Charge transfer with four strictly correlated electrons on 11 sites of a face-centred cubic lattice

A finite lattice model has four electrons, at most one per site. With coordinates in units of 1/√2, the sites are A (2,1,0), B (0,0,1), C (1,1,1), D (2,2,1), E (1,0,2), F (3,0,2), G (0,1,2), H (2,1,2), J (1,2,2), K (1,1,3), L (2,2,3). The Coulomb pair energy 36/r is rounded to w = 36, 25, 21, 18, 16, 15 at squared distances r² = 1, 2, 3, 4, 5, 6. For 0 ≤ x ≤ 0.6 the mean occupations are ρ = A 0.4, B 0.3, C 0.4, D 0.7 − x, E x, F 0.3, G 0.3, H 0.4, J 0.5, K 0.1 + x, L 0.6 − x. A plan is a mixture of configurations (lists of occupied sites) with these means, and V(x) is the least mean repulsion of any plan.

The pair energies are
   B  C  D  E  F  G  H  J  K  L
A 21 36 36 21 21 18 25 21 16 16
B    36 18 36 16 36 21 21 21 15
C       36 36 21 36 36 36 25 21
D          21 21 21 36 36 21 25
E             25 36 36 25 36 21
F                16 36 18 21 21
G                   25 36 36 21
H                      36 36 36
J                         36 36
K                            36

Lower bounds. For a potential u on the sites, let c be the least of repulsion minus summed u over the 330 configurations. Averaging over a plan gives V(x) ≥ c + Σ u_i ρ_i(x), a line of slope u_E + u_K − u_D − u_L. Each u below is optimal at the stated x, and a configuration that attains c is in brackets.
1. At x = 0, u = (13, 0, 36, 36, 12, 1, 16, 39, 43, 20, 22) has c = 145 − 95 = 50 (ABHJ) and Σuρ = 102.2 − 26x, so V ≥ 152.2 − 26x.
2. At x = 0.6, u = (2, 15, 38, 16, 35, 0, 32, 37, 33, 30, 7) has c = 161 − 106 = 55 (AEGH) and Σuρ = 79.8 + 42x, so V ≥ 134.8 + 42x.
3. Lines 1 and 2 cross at x ≈ 0.26, where u = (10, 11, 42, 26, 27, 0, 27, 39, 38, 30, 18) has c = 145 − 98 = 47 (ABHJ) and Σuρ = 98.8 + 13x, so V ≥ 145.8 + 13x.
4. Lines 1 and 3 cross at x ≈ 0.16, where u = (3, 4, 35, 26, 20, 0, 20, 39, 38, 23, 18) has c = 145 − 84 = 61 (ABHJ) and Σuρ = 88.3 − x, so V ≥ 149.3 − x.
5. Lines 2 and 3 cross at x ≈ 0.38, where u = (7, 11, 40, 19, 30, 0, 27, 36, 31, 26, 9) has c = 145 − 85 = 60 (ABHJ) and Σuρ = 81.4 + 28x, so V ≥ 141.4 + 28x.
6. Lines 1 and 4 cross at x ≈ 0.12, where u = (9, 0, 36, 32, 15, 1, 16, 40, 40, 20, 20) has c = 145 − 89 = 56 (ABHJ) and Σuρ = 95.5 − 17x, so V ≥ 151.5 − 17x.
7. Lines 3 and 5 cross at x ≈ 0.29, where u = (10, 11, 42, 23, 30, 0, 27, 39, 35, 30, 15) has c = 145 − 95 = 50 (ABHJ) and Σuρ = 93.4 + 22x, so V ≥ 143.4 + 22x.
8. Lines 2 and 5 cross at x ≈ 0.47, where u = (6, 14, 41, 19, 33, 0, 30, 38, 34, 29, 10) has c = 145 − 92 = 53 (ABHJ) and Σuρ = 86.4 + 33x, so V ≥ 139.4 + 33x.
9. Lines 1 and 6 cross at x ≈ 0.08, where u = (13, 0, 36, 36, 14, 1, 16, 39, 41, 20, 20) has c = 145 − 93 = 52 (ABHJ) and Σuρ = 100 − 22x, so V ≥ 152 − 22x.
10. Lines 4 and 6 cross at x ≈ 0.14, where u = (4, 3, 35, 27, 18, 0, 19, 39, 39, 23, 19) has c = 145 − 85 = 60 (ABHJ) and Σuρ = 89.9 − 5x, so V ≥ 149.9 − 5x.
11. Lines 5 and 7 cross at x ≈ 0.33, where u = (9, 11, 42, 21, 30, 0, 27, 38, 33, 28, 13) has c = 145 − 91 = 54 (ABHJ) and Σuρ = 88.8 + 24x, so V ≥ 142.8 + 24x.
12. Lines 2 and 8 cross at x ≈ 0.51, where u = (3, 15, 38, 16, 34, 0, 31, 36, 32, 29, 7) has c = 140 − 83 = 57 (ABHK) and Σuρ = 78.9 + 40x, so V ≥ 135.9 + 40x.

Upper bounds. At both ends, and wherever the highest line changes, a plan attains it:
x = 0: 0.3 CDFL + 0.2 AGHJ + 0.1 ABHJ + 0.1 ADGL + 0.1 BDHJ + 0.1 BDJL + 0.1 CDKL costs 0.3·145 + 0.2·161 + 0.1·145 + 0.1·137 + 0.1·168 + 0.1·151 + 0.1·164 = 152.2.
Lines 1 and 9, x = 0.2/4 = 0.05: 0.2 CDFL + 0.15 ABHJ + 0.15 AGHJ + 0.15 CDKL + 0.1 BDHJ + 0.05 ADGL + 0.05 AEJL + 0.05 BDFJ + 0.05 CDGL + 0.05 DFGL costs 0.2·145 + 0.15·145 + 0.15·161 + 0.15·164 + 0.1·168 + 0.05·137 + 0.05·140 + 0.05·130 + 0.05·160 + 0.05·125 = 150.9.
Lines 9 and 6, x = 0.5/5 = 0.1: 0.2 ABHJ + 0.1 AEJL + 0.1 AGHJ + 0.1 BDHJ + 0.1 CDFK + 0.1 CDFL + 0.1 CDGL + 0.1 CDKL + 0.1 DFGL costs 0.2·145 + 0.1·140 + 0.1·161 + 0.1·168 + 0.1·145 + 0.1·145 + 0.1·160 + 0.1·164 + 0.1·125 = 149.8.
Lines 6 and 10, x = 1.6/12 = 2/15: 0.2 CDFK + 1/6 ABHJ + 2/15 AEJL + 2/15 BDHJ + 2/15 CDGL + 1/15 AGHL + 1/15 DFGL + 1/30 AGHJ + 1/30 CDKL + 1/30 CFJL costs 0.2·145 + (1/6)·145 + (2/15)·140 + (2/15)·168 + (2/15)·160 + (1/15)·141 + (1/15)·125 + (1/30)·161 + (1/30)·164 + (1/30)·153 = 4477/30.
Lines 10 and 4, x = 0.6/4 = 0.15: 0.2 CDFK + 0.15 ABHJ + 0.15 AEJL + 0.15 BDHJ + 0.15 CDGL + 0.1 AGHL + 0.05 CFJK + 0.05 DFGL costs 0.2·145 + 0.15·145 + 0.15·140 + 0.15·168 + 0.15·160 + 0.1·141 + 0.05·157 + 0.05·125 = 149.15.
Lines 4 and 3, x = 3.5/14 = 0.25: 0.25 ABHJ + 0.15 CDFK + 0.15 CFJK + 0.15 DEGL + 0.05 AEJL + 0.05 AGHJ + 0.05 AGHL + 0.05 BDHK + 0.05 CDEL + 0.05 CDGL costs 0.25·145 + 0.15·145 + 0.15·157 + 0.15·145 + 0.05·140 + 0.05·161 + 0.05·141 + 0.05·153 + 0.05·160 + 0.05·160 = 149.05.
Lines 3 and 7, x = 2.4/9 = 4/15: 7/30 ABHJ + 1/6 CFJK + 1/6 DEGL + 2/15 CDFK + 0.1 CDEL + 1/15 AGHJ + 1/15 AGHL + 1/30 ABJK + 1/30 BDHK costs (7/30)·145 + (1/6)·157 + (1/6)·145 + (2/15)·145 + 0.1·160 + (1/15)·161 + (1/15)·141 + (1/30)·136 + (1/30)·153 = 2239/15.
Lines 7 and 11, x = 0.6/2 = 0.3: 0.3 ABHJ + 0.2 CFJK + 0.2 DEGL + 0.1 AGHK + 0.1 CDEL + 0.1 CDFK costs 0.3·145 + 0.2·157 + 0.2·145 + 0.1·156 + 0.1·160 + 0.1·145 = 150.
Lines 11 and 5, x = 1.4/4 = 0.35: 0.25 ABHJ + 0.2 CFJK + 0.2 DEGL + 0.1 CDEK + 0.05 ABHK + 0.05 AEHJ + 0.05 AGHK + 0.05 CDFK + 0.05 CFGL costs 0.25·145 + 0.2·157 + 0.2·145 + 0.1·175 + 0.05·140 + 0.05·164 + 0.05·156 + 0.05·145 + 0.05·136 = 151.2.
Lines 5 and 8, x = 2/5 = 0.4: 0.2 ABHJ + 0.2 CFJK + 0.2 DEGL + 0.1 ABHK + 0.1 AGHK + 0.1 CDEK + 0.1 CEFJ costs 0.2·145 + 0.2·157 + 0.2·145 + 0.1·140 + 0.1·156 + 0.1·175 + 0.1·161 = 152.6.
Lines 8 and 12, x = 3.5/7 = 0.5: 0.3 CEFJ + 0.2 AGHK + 0.1 ABJK + 0.1 AEJK + 0.1 BCHK + 0.1 BDHK + 0.1 DEGL costs 0.3·161 + 0.2·156 + 0.1·136 + 0.1·155 + 0.1·175 + 0.1·153 + 0.1·145 = 155.9.
Lines 12 and 2, x = 1.1/2 = 0.55: 0.2 AEJK + 0.2 CEFJ + 0.15 BCHK + 0.1 AGHK + 0.1 BDHK + 0.05 AEGH + 0.05 AEGJ + 0.05 BFJK + 0.05 CFGK + 0.05 DEGL costs 0.2·155 + 0.2·161 + 0.15·175 + 0.1·156 + 0.1·153 + 0.05·161 + 0.05·157 + 0.05·133 + 0.05·155 + 0.05·145 = 157.9.
x = 0.6: 0.3 AEJK + 0.2 BCHK + 0.1 AEGH + 0.1 BFJK + 0.1 CEFJ + 0.1 CFGK + 0.1 DEGH costs 0.3·155 + 0.2·175 + 0.1·161 + 0.1·133 + 0.1·161 + 0.1·155 + 0.1·175 = 160.
Mixing neighbouring plans attains it in between, so V is exact throughout. Its greatest sag below its end-to-end chord is 6.4, and relative to that the largest gap was 56% with 2 lines, 20% with 3 or 4, 5.6% with 5 to 7, 1.7% with 8 and 1.2% with 9 to 11.

At a kink two potentials are optimal, so their difference stops a combination of counts n from fluctuating:
x | slope | in every optimal plan
0.05 | −26 → −22 | n(E) − n(JL) = −1
0.1 | −22 → −17 | n(EH) − n(J) − 4n(AD) = −4, and also n(AD) = 1
2/15 | −17 → −5 | n(BEGK) − n(AD) = 0
0.15 | −5 → −1 | 3n(E) + 2n(BG) + n(CFHK) = 3, and also n(BEGK) = 1
0.25 | −1 → 13 | n(DFHJL) = 2
4/15 | 13 → 22 | n(E) − n(DJL) = −1
0.3 | 22 → 24 | 2n(DJKL) + n(AH) = 4
0.35 | 24 → 28 | n(BEFG) − n(L) = 1
0.4 | 28 → 33 | 4n(A) + 3n(DF) + 2n(CL) + n(H) = 5, and also n(ACL) = 1
0.5 | 33 → 40 | 4n(BEG) + 3n(FK) + n(HJ) = 8, and also n(ACD) = 1
0.55 | 40 → 42 | n(EGHJK) − n(A) = 2
For any bias b between −1 and 13, V(x) − bx is least at x = 0.25.